Quantum bond vibrations in tetracene, C₁₈H₁₂

In a Su–Schrieffer–Heeger model without Coulomb terms, 18 π electrons in all, each of spin ½, move on 18 carbon atoms, bonded along 1–2–3–4–5–6–7–8–9–10–11–12–13–14–15–16–17–18–1, 4–17, 6–15, 8–13. The one-electron matrix h has −t on each of the 21 bonds, and each t is the coordinate of its own untruncated oscillator, with the potential (t − 1)²/κ and the quantum ω. In units of an unstrained bond's hopping, κ = 0.4 and ω = 0.1. Enclose the ground energy E, counted from the free oscillators' zero-point energy.

Bounds are rounded outwards (lower ones down, upper ones up), and both terms of a bond's energy are rounded so as to lower it. The tables' gaps come from the printed numbers.

At t = 1, det(x + h) = (x − 1)(x + 1)(x⁴ + 2x³ − 2x² − 3x + 1)(x⁴ − 2x³ − 2x² + 3x + 1)(x⁴ + 2x³ − 4x² − 5x + 5)(x⁴ − 2x³ − 4x² + 5x + 5). The occupied Hückel levels are −2.467, −2.194, −1.777, −1.467, −1.295, −1.194, −1.000, −0.777, −0.295, which before rounding give −24.931. A Lewis structure that doubles 1–18, 2–3, 4–17, 5–6, 7–8, 9–10, 11–12, 13–14, 15–16, at t = 1.4, gives E ≤ −9·2.4 = −21.6.

At any geometry the electrons' energy is at least −tr|X|, with X = h − μ, and tr|X| ≤ tr(A + XA⁻¹X)/2 for every matrix A > 0. That is quadratic in the t's, so H lies above a set of softened harmonic oscillators. For μ = 0 and a diagonal A, each atom adds −A/2. A bond gains −ct², with c the mean of 1/A on its two atoms, and its ground energy is −c/(1 − κc) + (ω/2)(√(1 − κc) − 1).
A = 1.9, as in McClelland's bound, gives E ≥ −18·0.95 − 21(0.6667 + 0.0056) = −31.2183. Better, take A = 1.8 on the twelve atoms with two bonds and 2.2 on the six atoms with three bonds:
six bonds of type 2–2: c = 5/9, 1 − κc = 7/9, energy −0.7143 − 0.006
twelve bonds of type 2–3: c = 50/99, 1 − κc = 79/99, energy −0.633 − 0.0054
three bonds of type 3–3: c = 5/11, 1 − κc = 9/11, energy −0.5556 − 0.0048
So E ≥ −(12·1.8 + 6·2.2)/2 − 6·0.7203 − 12·0.6384 − 3·0.5604 = −31.0638.

From above, relaxing the bonds to t = 1 + κp, with p the bond order, moves the levels to −3.03, −2.70, −2.20, −1.84, −1.62, −1.50, −1.20, −1.00, −0.41, at an elastic cost of 3.040. From the unrounded levels, that determinant gives E ≤ −27.960, and mixing in states with one phonon and one electron–hole pair gives E ≤ −28.004 (20 ms). The unrounded levels' HOMO–LUMO gap goes from 0.590 to 0.815. The tables give upper minus lower bound relative to the upper bound's gain over Hückel, here 3.073. The choice A = |X|, with μ at the Fermi level, makes the inequality exact at one geometry. At the relaxed one its diagonal is 1.67, 1.67, 1.61, 1.97, 1.51, 1.98, 1.51, 1.97, 1.61, 1.67, 1.67, 1.61, 1.97, 1.51, 1.98, 1.51, 1.97, 1.61. The first two rows are worked above, and each later bound is a separate certificate with a full matrix A.
A | E ≥ | gap
a number | −31.2183 | 105%
by number of bonds | −31.0638 | 100%
|X| with every t ≈ 1.24 | −28.175 | 5.6%
|X| at the relaxed geometry | −28.142 | 4.5%
optimized (5 ms) | −28.140 | 4.4%

At the relaxed geometry the comparison potential touches the true one and is convex, so for classical nuclei that geometry is the global minimum (to 10⁻⁶ in energy). The optimized A leaves frequencies of 0.75 to 0.90 times ω. Against the determinant it loses 0.180, 1.4% of that in the potential's minimum and 98.6% in zero-point energy, while the phonon admixture gains 0.044. Uncertified:
bonds | Hückel p | relaxed t | mean t in the lower bound
1–2, 10–11 | 0.58 | 1.22 | 1.22
1–18, 2–3, 9–10, 11–12 | 0.74 | 1.31 | 1.30
3–4, 8–9, 12–13, 17–18 | 0.53 | 1.20 | 1.20
4–5, 7–8, 13–14, 16–17 | 0.62 | 1.25 | 1.25
4–17, 8–13 | 0.48 | 1.19 | 1.19
5–6, 6–7, 14–15, 15–16 | 0.58 | 1.23 | 1.23
6–15 | 0.46 | 1.18 | 1.18

one change | range of relaxed t | E ≥, relaxed A | E ≥, optimized A | E ≤ | gap
ω = 0.03 | as above | −28.016 | −28.015 | −27.974 | 1.3%
ω = 0.3 | as above | −28.504 | −28.483 | −28.080 | 13%
ω = 0.5 | as above | −28.866 | −28.813 | −28.144 | 21%
ω = 1 | as above | −29.771 | −29.593 | −28.272 | 40%
κ = 0.1 | 1.05 to 1.07 | −25.737 | −25.737 | −25.699 | 4.9%
κ = 0.2 | 1.09 to 1.15 | −26.541 | −26.540 | −26.467 | 4.8%
κ = 0.3 | 1.14 to 1.23 | −27.342 | −27.341 | −27.236 | 4.6%
κ = 1.2 | 1.54 to 1.98 | −34.518 | −34.507 | −34.179 | 3.5%
κ = 1.5 | 1.63 to 2.26 | −36.914 | −36.901 | −36.517 | 3.3%